A particle in an octomino with one partition

· A B ·
· C D E
F G H ·

A to H are unit squares. A wall of zero thickness stands between B and D. Bound the lowest eigenvalue λ of the continuum −∇² in the lettered region, with ψ = 0 on its walls. Where is the coarse lower bound's slack?

Bounds are rounded outwards (lower ones down, upper ones up). Gaps come from the printed bounds.

Enlarging the region lowers λ, so the enclosing 4×3 box gives λ ≥ π²(1/16 + 1/9) ≥ 1.713. Rounding it into a disc of the same area 8 also lowers it (Faber–Krahn), so λ ≥ 2.4048²π/8 ≥ 2.271. Along a wall-to-wall chord of length ℓ, the kinetic energy is at least π²/ℓ² per unit probability. Summed over the axis-parallel chords through a point, 1/ℓ² is 1/9 + 1/9 = 2/9 in C and G; 1/9 + 1/4 = 13/36 in A, D and H; 1/9 + 1 = 10/9 in E and F; 1/4 + 1 = 5/4 in B. So λ ≥ 2π²/9 ≥ 2.193.

The inscribed 2×2 rectangle CDGH gives λ ≤ π²/2 ≤ 4.935. A better trial state mixes the normalized ground states of four rectangles, each extended by zero: u₁ on CDGH (2×2, level 4.935), u₂ on ACG (1×3, level 10.97), u₃ on CDE (3×1, level 10.97) and u₄ on FGH (3×1, level 10.97). Where they overlap, (∫uᵢuⱼ, ∫∇uᵢ·∇uⱼ) is (0.486, 1.74) for u₁u₂, u₁u₃ and u₁u₄; (0.256, 0.563) for u₂u₃ and u₂u₄. These are rounded to the safe side, and ψ = 10u₁ + u₂ + u₃ + u₄ has ∫ψ² ≥ 133.184 and ∫|∇ψ|² ≤ 633.062, so λ ≤ 4.754.

Hersch's method gives each shared edge its own number p, and adds p∫ψ² over that edge to the energy on one side and −p∫ψ² on the other, which changes nothing in total. Each square then separates into intervals with these Robin coefficients at their ends (∞ at walls), and λ is at least the lowest square's level. The table gives each interval's two coefficients and its ground state, with rounded constants and coordinates measured within the square, and adds up the exact levels, each rounded down.

square | x ends: ground state | y ends: ground state | level ≥
A | (∞, 2.4): sin(2.36x) | (−1.5, ∞): sinh(1.29(1−y)) | 5.58 − 1.66 = 3.92
B | (−2.4, ∞): sinh(2.36(1−x)) | (∞, ∞): sin(πy) | −5.56 + 9.86 = 4.30
C | (∞, 0.4): sin(1.79x) | (−0.2, 1.5): sin(0.829(1−y) + 0.50) | 3.20 + 0.68 = 3.88
D | (−0.4, 2.4): sin(0.783(1−x) + 0.32) | (0.5, ∞): sin(1.84(1−y)) | 0.61 + 3.37 = 3.98
E | (−2.4, ∞): sinh(2.36(1−x)) | (∞, ∞): sin(πy) | −5.56 + 9.86 = 4.30
F | (∞, −2.4): sinh(2.36x) | (∞, ∞): sin(πy) | −5.56 + 9.86 = 4.30
G | (2.4, −0.1): sin(1.06x + 0.42) | (∞, 0.2): sin(1.69y) | 1.12 + 2.85 = 3.97
H | (0.1, ∞): sin(1.63(1−x)) | (∞, −0.5): sin(1.17y) | 2.66 + 1.35 = 4.01

Hence λ ≥ 3.88, set by C. Subdividing tightens this. Each row below uses the optimal p on its grid for the lower bound, and Rayleigh–Ritz with piecewise biquadratic functions for the upper one. Graded parts grow as 1:3:5:… from both ends.

parts per side | numbers p | functions | lower | upper | gap/upper | time
1 | 8 | 17 | 3.97 | 4.41 | 10% | 7 ms
2 equal | 48 | 97 | 4.06 | 4.32 | 6.0% | 10 ms
4 equal | 224 | 449 | 4.16 | 4.30 | 3.3% | 30 ms
8 equal | 960 | 1921 | 4.217 | 4.281 | 1.5% | 90 ms
8 graded | 960 | 1921 | 4.245 | 4.274 | 0.68% | 70 ms
16 graded | 3968 | 7937 | 4.2627 | 4.2713 | 0.20% | 0.4 s

The certificate's 3.88 closes 80% of the gap between Faber–Krahn's 2.271 and the upper bound 4.2713.

With undivided squares, the best p makes all 8 levels equal, and their Lagrange multipliers act as probabilities. On the best trial state the 8 inequalities have a total slack of 4.2713 − 3.97 ≈ 0.30. The shares, uncertified, are:

square | multiplier | trial probability | slack
C | 28.3% | 27.7% | 32.8%
D | 26.0% | 25.8% | 24.0%
G | 22.4% | 23.9% | 23.2%
H | 17.6% | 19.6% | 4.7%
A | 3.0% | 1.5% | 6.2%
E | 1.1% | 0.7% | 2.9%
F | 1.1% | 0.7% | 3.2%
B | 0.5% | 0.1% | 3.0%